A ladder of bounds on the lowest ¹Σg⁺, ³Σu⁺ and ¹Σu⁺ levels of N₂¹²⁺ at R = 0.15 bohr

Two electrons move in the continuum around fixed nuclei: N(1) and N(2) are a distance R apart, where R = 0.15. In atomic units Ĥ = h₁ + h₂ + 1/r₁₂, with h = −∇²/2 − 7/r_N(1) − 7/r_N(2). Energies omit the nuclear repulsion, 49/0.15 ≈ 326.667. The point group is D∞h, of whose rotations about the z axis only multiples of 45° are used to sort the states. In each of the sectors ¹Σg⁺ (totally symmetric), ³Σu⁺ (transforming like z) and ¹Σu⁺, the levels are E₀ ≤ E₁ ≤ …, with each multiplet counted once. Enclose E₀.

Bounds are rounded outwards (lower ones and ρ down, upper ones up). Percentage gaps come from the printed numbers.

The simplest bound unites the centres. With the hydrogen-like g_A = −∇²/2 − 14/r_A, h = (1/2)g_N(1) + (1/2)g_N(2), so dropping the repulsion and filling each g's shells gives at least −196 for singlets (1s²) and −122.5 for triplets (1s 2s). The states of h below −5.1 are counted by the eigenvalues above 1 of its Birman–Schwinger kernel. Expanding that in 1300 Sturmians, with a bound on the rest, shows that eigenvalue number 31 is at most 0.902, so there are only 30: 6×σg + 4×σu + 4×πu + 2×πg + 2×δg + δu + φu. Gaussian orbitals |i⟩ approximate those, and 2×σu + 2×πu + δg + πg + 2×σg more allow for correlation. Bounds on their residuals prove h ≥ Σ eᵢ|i⟩⟨i| − 5.1(1 − P), where P projects on all 42. These are the main ones used below, with their radius about the centre of charge and their e:

orbital | √⟨r²⟩ | e
1σg | 0.170 | −69.985
1σu | 0.342 | −27.964
2σg | 0.550 | −20.539
2σu | 0.88 | −11.791
3σg | 0.79 | −11.050
4σg | 1.2 | −9.664
3σu | 1.7 | −6.489
4σu | 1.3 | −6.147

¹Σg⁺ has 8·9/2 (σg⊗σg) + 6·7/2 (σu⊗σu) + 6·7/2 (πu⊗πu) + 3·4/2 (πg⊗πg) + 3·4/2 (δg⊗δg) + 1·2/2 (δu⊗δu) + 1·2/2 (φu⊗φu) = 92 configurations. ³Σu⁺ has 8·6 (σg⊗σu) + 6·3 (πu⊗πg) + 3·1 (δg⊗δu) = 69 configurations. ¹Σu⁺ has 8·6 (σg⊗σu) + 6·3 (πu⊗πg) + 3·1 (δg⊗δu) = 69 configurations. Without repulsion a configuration has its bare energy, the sum of its e. A state with an electron outside P is only known to lie above −69.985 − 5.1 = −75.085, a ceiling on every bound from these orbitals. Bazley's projection restores part of the repulsion: by Cauchy–Schwarz, 1/r₁₂ is at least the operator that is (Q r₁₂ Q)⁻¹ on a set Q of configurations and 0 elsewhere, so that replacement lowers every level.

Alone in Q, a configuration is lifted by 1/⟨r₁₂⟩, which is less than its true ⟨1/r₁₂⟩, while the others stay at their bare energies. The lowest few are:

sector | configuration | bare | ⟨r₁₂⟩ | bare + 1/⟨r₁₂⟩ | ⟨1/r₁₂⟩
¹Σg⁺ | (1σg)² | −69.985 − 69.985 = −139.970 | 0.2168 | −135.36 | 6.12
¹Σg⁺ | 1σg 2σg | −69.985 − 20.539 = −90.524 | 0.5307 | −88.64 | 2.63
¹Σg⁺ | 1σg 3σg | −69.985 − 11.050 = −81.035 | 0.7504 | −79.70 | 1.60
¹Σg⁺ | 1σg 4σg | −69.985 − 9.664 = −79.649 | 1.097 | −78.74 | 1.27
³Σu⁺ | 1σg 1σu | −69.985 − 27.964 = −97.949 | 0.3772 | −95.30 | 3.16
³Σu⁺ | 1σg 2σu | −69.985 − 11.791 = −81.776 | 0.8418 | −80.59 | 1.50
³Σu⁺ | 1σg 3σu | −69.985 − 6.489 = −76.474 | 1.560 | −75.83 | 0.856
³Σu⁺ | 1σg 4σu | −69.985 − 6.147 = −76.132 | 1.288 | −75.36 | 0.880
¹Σu⁺ | 1σg 1σu | −69.985 − 27.964 = −97.949 | 0.3152 | −94.78 | 4.42
¹Σu⁺ | 1σg 2σu | −69.985 − 11.791 = −81.776 | 0.8355 | −80.58 | 1.73
¹Σu⁺ | 1σg 3σu | −69.985 − 6.489 = −76.474 | 1.558 | −75.83 | 0.941
¹Σu⁺ | 1σg 4σu | −69.985 − 6.147 = −76.132 | 1.288 | −75.36 | 0.880

With Q made of all configurations of the lowest orbitals (13 s in all), each sector's first two levels are bounded as follows:

orbitals | size of Q in ¹Σg⁺ | E₀ ≥ | E₁ ≥ | size of Q in ³Σu⁺ | E₀ ≥ | E₁ ≥ | size of Q in ¹Σu⁺ | E₀ ≥ | E₁ ≥
1 | 1 | −135.359 | −90.524 | 0 | −97.949 | −81.776 | 0 | −97.949 | −81.776
2 | 2 | −135.312 | −90.524 | 1 | −95.299 | −81.776 | 1 | −94.777 | −81.776
4 | 3 | −135.284 | −90.524 | 1 | −95.299 | −81.776 | 1 | −94.777 | −81.776
5 | 5 | −135.160 | −88.537 | 2 | −95.257 | −81.776 | 2 | −94.776 | −81.776
7 | 10 | −135.145 | −88.535 | 6 | −95.180 | −80.546 | 6 | −94.622 | −80.498
13 | 14 | −135.134 | −88.534 | 8 | −95.177 | −80.544 | 8 | −94.615 | −80.495
18 | 28 | −135.096 | −88.446 | 19 | −95.145 | −80.484 | 19 | −94.564 | −80.426
30 | 49 | −135.078 | −88.418 | 34 | −95.142 | −80.483 | 34 | −94.564 | −80.425
37 | 65 | −134.996 | −88.406 | 48 | −95.049 | −80.380 | 48 | −94.295 | −80.269
42 | 92 | −134.383 | −88.091 | 69 | −94.885 | −80.333 | 69 | −93.972 | −80.171

For a normalized ψ of K symmetrized correlated Gaussians, λ = ⟨Ĥ⟩ is an upper bound and r = (Ĥ − λ)ψ is the residual. If λ < ρ ≤ E₁, then (Ĥ − E₀)(Ĥ − ρ) ≥ 0, which gives Temple's E₀ ≥ λ − ‖r‖²/(ρ − λ). Even with half its kinetic energy, h is certified to stay above −107. So with T the electrons' kinetic energy and any s > 0, Ĥ + c ≥ (T + s)/2 for c = 214 + s/2. Dividing the product by Ĥ + c discounts the residual's short wavelengths, and gives the weighted bound E₀ ≥ λ − μ(ρ + c)/(ρ − λ) for a certified μ ≥ 2⟨r|(T + s)⁻¹|r⟩. Both norms are rounded up far enough to cover the rounding of λ.

¹Σg⁺ has ρ = −88.1, s = 50 and c = 239:

K | λ | ‖r‖² | μ | Temple's bound | weighted bound | seconds
2 | −132.850 | 2740 | 2.66 | −194.1 | −141.820 | 0.05
4 | −133.721 | 1510 | 0.590 | −166.9 | −135.673 | 0.09
8 | −133.925 | 665 | 0.0913 | −148.5 | −134.226 | 0.2
16 | −133.9543 | 343 | 0.0167 | −141.44 | −134.0093 | 0.5
32 | −133.96025 | 105 | 0.00106 | −136.25 | −133.96374 | 1.1
64 | −133.960607 | 35.0 | 4.97×10⁻⁵ | −134.724 | −133.960771 | 2.9
128 | −133.9606217 | 23.8 | 6.14×10⁻⁶ | −134.480 | −133.9606420 | 7.8

In the last row ρ − λ = 45.8606217, so the weighted bound subtracts 6.14×10⁻⁶·150.9/45.8606217 ≤ 0.0000203.

³Σu⁺ has ρ = −80.34, s = 50 and c = 239:

K | λ | ‖r‖² | μ | Temple's bound | weighted bound | seconds
2 | −91.772 | 2220 | 5.50 | −286.0 | −168.105 | 0.03
4 | −93.886 | 1720 | 1.96 | −220.9 | −116.843 | 0.06
8 | −94.625 | 906 | 0.427 | −158.1 | −99.368 | 0.1
16 | −94.815 | 473 | 0.0480 | −127.5 | −95.342 | 0.4
32 | −94.8340 | 167 | 0.00490 | −106.4 | −94.8877 | 0.8
64 | −94.83594 | 60.6 | 0.000301 | −99.02 | −94.83924 | 3.0
128 | −94.836043 | 23.0 | 4.09×10⁻⁵ | −96.43 | −94.836491 | 7.5

In the last row ρ − λ = 14.496043, so the weighted bound subtracts 4.09×10⁻⁵·158.66/14.496043 ≤ 0.000448.

¹Σu⁺ has ρ = −80.18, s = 50 and c = 239:

K | λ | ‖r‖² | μ | Temple's bound | weighted bound | seconds
4 | −92.776 | 1710 | 1.96 | −228.6 | −117.490 | 0.07
8 | −93.500 | 912 | 0.457 | −162.0 | −98.950 | 0.2
16 | −93.692 | 539 | 0.0834 | −133.6 | −94.673 | 0.4
32 | −93.7214 | 205 | 0.00803 | −108.9 | −93.8156 | 0.8
64 | −93.72427 | 67.0 | 0.000396 | −98.68 | −93.72892 | 2.7
128 | −93.724403 | 27.0 | 5.61×10⁻⁵ | −95.72 | −93.725061 | 8.3
256 | −93.724419 | 16.2 | 1.01×10⁻⁵ | −94.93 | −93.724538 | 28

In the last row ρ − λ = 13.544419, so the weighted bound subtracts 1.01×10⁻⁵·158.82/13.544419 ≤ 0.000119.

Here are the lower bounds together. In brackets is each one's gap to the best upper bound, relative to the ionization energy (the ion's ground energy, from a separate trial function, less this level's upper bound: −69.984 + 133.960 = 63.976 for ¹Σg⁺, −69.984 + 94.836 = 24.852 for ³Σu⁺, −69.984 + 93.724 = 23.740 for ¹Σu⁺).

method | ¹Σg⁺ | ³Σu⁺ | ¹Σu⁺
united centres | −196 (97%) | −122.5 (111%) | −196 (431%)
bare | −139.970 (9.4%) | −97.949 (13%) | −97.949 (18%)
Bazley, one configuration | −135.359 (2.2%) | −95.299 (1.9%) | −94.777 (4.4%)
Bazley, 42 orbitals | −134.383 (0.66%) | −94.885 (0.20%) | −93.972 (1.0%)
Temple | −134.480 (0.81%) | −96.43 (6.4%) | −94.93 (5.1%)
weighted | −133.9606420 (0.000032%) | −94.836491 (0.0018%) | −93.724538 (0.00050%)
E₀ ∈ | [−133.9606420, −133.9606217] | [−94.836491, −94.836043] | [−93.724538, −93.724419]

³Σu⁺ − ¹Σg⁺ is in [39.1241307, 39.1245990], and the first row whose bound on ³Σu⁺ proves that order is "united centres". ¹Σu⁺ − ¹Σg⁺ is in [40.2360837, 40.2362230], and the first row whose bound on ¹Σu⁺ proves that order is "bare". Adding at least 326.666 for the centres puts ¹Σg⁺ above 192.705, at least 241.705 above separated ground-state N⁶⁺ + N⁶⁺ (−49/2 − 49/2 = −49). Adding at least 326.666 for the centres puts ³Σu⁺ above 231.829, at least 280.829 above separated ground-state N⁶⁺ + N⁶⁺. The lowest triplet is ³Σu⁺, as the same methods give ³Πu ≥ −90.424, ³Σg⁺ ≥ −88.421, ³Πg ≥ −79.481 and at least −79.303 in every other sector. The last trial functions have these means, which are not bounds (Σ runs over the electrons, and equivalent centres are averaged):

state | kinetic energy | r₁₂ | 1/r₁₂ | Σ1/r_N(1)
¹Σg⁺ | 88.533 | 0.224 | 5.893 | 16.313
³Σu⁺ | 77.199 | 0.390 | 3.061 | 12.507
¹Σu⁺ | 74.973 | 0.345 | 4.026 | 12.337